Free energy of the lattice gas with at most two particles to a bond on the triangle-centred kagome lattice

The infinite triangle-centred kagome lattice has sites A to E in each cell (x,y). The bonds are A–B, A–C(−1,0), A–E(0,−1), B–C, B–C(−1,0), B–D, B–E, B–E(0,−1), C–D, C–E, C–E(1,−1), D–E and their translates, where a bare letter means cell 0. Each site holds n = 0 to 2 particles, and cᵢⱼ is 1 if nᵢ + nⱼ > 2 and otherwise 0. The Boltzmann weight has a factor (1 − cᵢⱼ) for each bond and (1/2)^nᵢ for each site. Z sums these weights on a box of N sites with free boundaries. Bound p = lim (ln Z)/N, which is −βf per site.

Bounds are rounded outwards (lower ones down, upper ones up). Gaps and percentages come from the printed numbers.

Give the states 0, 1, 2 independent probabilities (2/3, 1/3, 0) on every site, which breaks no exclusion. By Gibbs–Bogoliubov, p is at least any state's entropy plus its mean log weight, here 0.6365 + (1/3) ln(1/2), so p ≥ 0.4054.

Order the sites by y, then x, then letter, and write the weight as a product of one factor W per site, which depends on that site and on a few earlier ones, its shield. Summing over the last site turns its W into a number R(shield), and so on backwards, so each site multiplies Z by between min R and max R. Moving a positive factor from some sites in one W to their translates in another leaves p unchanged, and can make R more even. Each site is numbered 0, and its shield 1, 2, … is the first k of its list, but always includes those before the semicolon, with which it interacts.
A: C(−1,0), E(0,−1); E(1,−1), E(−1,0), E(2,−1), E(−2,0)
B: A, C(−1,0), E(0,−1); E(1,−1), E(−1,0), E(2,−1)
C: B, E(1,−1); E(2,−1), E(−1,0), E(3,−1), E(−2,0)
D: C, B; E(−1,0), E(2,−1), E(−2,0), E(1,−1)
E: D, C, B; E(−1,0), E(2,−1), E(−2,0)
States that break an exclusion within the shield cannot occur, and are left out.

With nothing moved, only the sites that interact with site 0 matter.
A: With the exclusion already obeyed on 1–2, W = (1 − c₀₁)(1 − c₀₂) · (1/2)^n₀, so R(00) = 1 + 1/2 + 1/4 = 7/4, R(01) = R(10) = R(11) = 1 + 1/2 = 3/2, R(02) = R(20) = 1.
B: With the exclusion already obeyed on 1–2, 1–3 and 2–3, W = (1 − c₀₁)(1 − c₀₂)(1 − c₀₃) · (1/2)^n₀, so R(000) = 1 + 1/2 + 1/4 = 7/4, R(002) = R(020) = R(200) = 1, and otherwise R = 3/2.
C: W = (1 − c₀₁)(1 − c₀₂) · (1/2)^n₀, so R(00) = 1 + 1/2 + 1/4 = 7/4, R(01) = R(10) = R(11) = 1 + 1/2 = 3/2, and otherwise R = 1.
D: With the exclusion already obeyed on 1–2, W = (1 − c₀₁)(1 − c₀₂) · (1/2)^n₀, so R(00) = 1 + 1/2 + 1/4 = 7/4, R(01) = R(10) = R(11) = 1 + 1/2 = 3/2, R(02) = R(20) = 1.
E: With the exclusion already obeyed on 1–2, 1–3 and 2–3, W = (1 − c₀₁)(1 − c₀₂)(1 − c₀₃) · (1/2)^n₀, so R(000) = 1 + 1/2 + 1/4 = 7/4, R(002) = R(020) = R(200) = 1, and otherwise R = 3/2.
Hence 1 × 1 × 1 × 1 × 1 ≤ e^(5p) ≤ 7/4 × 7/4 × 7/4 × 7/4 × 7/4, and 0.000 ≤ p ≤ 0.560.

At k = 2, move factors from 1 of B to 0 of A; 2 of B to 0 of C; 3 of B to 0 of E; 3 of E to 0 of B; 2 of E to 0 of C and 1 of E to 0 of D.
A: With the exclusion already obeyed on 1–2, W = (1 − c₀₁)(1 − c₀₂) · (1/2)^n₀ · (7/8)^(n₀²), so R(00) = 1 + 0.4375 + 0.1465 = 1.584, R(01) = R(10) = R(11) = 1 + 0.438 = 1.438, R(02) = R(20) = 1.000.
B: With the exclusion already obeyed on 1–2, 1–3 and 2–3, W = (1 − c₀₁)(1 − c₀₂)(1 − c₀₃) · (1/2)^n₀ · (8/7)^(−n₀² + n₁² + n₂² + n₃²), so R(000) = 1 + 0.4375 + 0.1465 = 1.584, R(001) = R(010) = R(100) = 1.143 + 0.500 = 1.643, R(002) = R(020) = R(200) = 1.706, R(011) = R(101) = R(110) = 1.3061 + 0.5714 ≈ 1.878, R(111) = 1.493 + 0.653 = 2.146.
C: W = (1 − c₀₁)(1 − c₀₂) · (1/2)^n₀ · (7/8)^(2n₀²), so R(00) = 1 + 0.383 + 0.086 = 1.469, R(01) = R(10) = R(11) = 1 + 0.383 = 1.383, and otherwise R = 1.000.
D: With the exclusion already obeyed on 1–2, W = (1 − c₀₁)(1 − c₀₂) · (1/2)^n₀ · (7/8)^(n₀²), so R(00) = 1 + 0.4375 + 0.1465 = 1.584, R(01) = R(10) = R(11) = 1 + 0.438 = 1.438, R(02) = R(20) = 1.000.
E: With the exclusion already obeyed on 1–2, 1–3 and 2–3, W = (1 − c₀₁)(1 − c₀₂)(1 − c₀₃) · (1/2)^n₀ · (7/8)^(n₀² − n₁² − n₂² − n₃²), so R(000) = 1 + 0.4375 + 0.1465 = 1.584, R(001) = R(010) = R(100) = 1.143 + 0.500 = 1.643, R(002) = R(020) = R(200) = 1.706, R(011) = R(101) = R(110) = 1.3061 + 0.5714 ≈ 1.878, R(111) = 1.493 + 0.653 = 2.146.
Hence, rounding outwards, 1.000 × 1.584 × 1.000 × 1.000 × 1.584 ≤ e^(5p) ≤ 1.585 × 2.146 × 1.469 × 1.585 × 2.146, and 0.183 ≤ p ≤ 0.567.

Next, arbitrary moved factors are optimized for each side separately, the lower one by a local search. The upper bound is then the Markov entropy decomposition, which replaces the entropy per site by that of a site given its shield. Gaps are relative to Δ ≈ 0.434, the midpoint of the best bounds.
k | shield states | p ≥ | p ≤ | gap/Δ | time
2 | 43 | 0.4335 | 0.4365 | 0.69% | 0.2 s
3 | 85 | 0.4335 | 0.4365 | 0.69% | 0.2 s
4 | 243 | 0.434076 | 0.434118 | 0.0097% | 0.5 s
5 | 711 | 0.434081 | 0.434103 | 0.0051% | 1 s
6 | 2,025 | 0.4340852 | 0.4340865 | 0.00030% | 11 s

The Bethe approximation, 0.4352, lies 0.26% of Δ above the best upper bound. At k = 4, the upper bound is 0.560 with nothing moved, 0.4514 with one-site factors, 0.434711 with pairs, 0.434123 with triples and 0.434118 with four-site factors, as with all factors.

The local distribution that attains the k = 6 upper bound has, uncertified, ⟨nᵢ⟩ = 0.346, against 0.333 in the product state. With the weight (1/2)^(nᵢ) changed to w^(nᵢ), the bounds on p are these.
w | product state ≥ | k = 4 ≥ | k = 4 ≤
1/5 | 0.182 | 0.1964297 | 0.1964334
1/3 | 0.287 | 0.310258 | 0.310276
2/5 | 0.336 | 0.361979 | 0.362006
1/2 | 0.405 | 0.434076 | 0.434118
3/5 | 0.470 | 0.500539 | 0.500597
2/3 | 0.510 | 0.542156 | 0.542224
4/5 | 0.587 | 0.619866 | 0.619956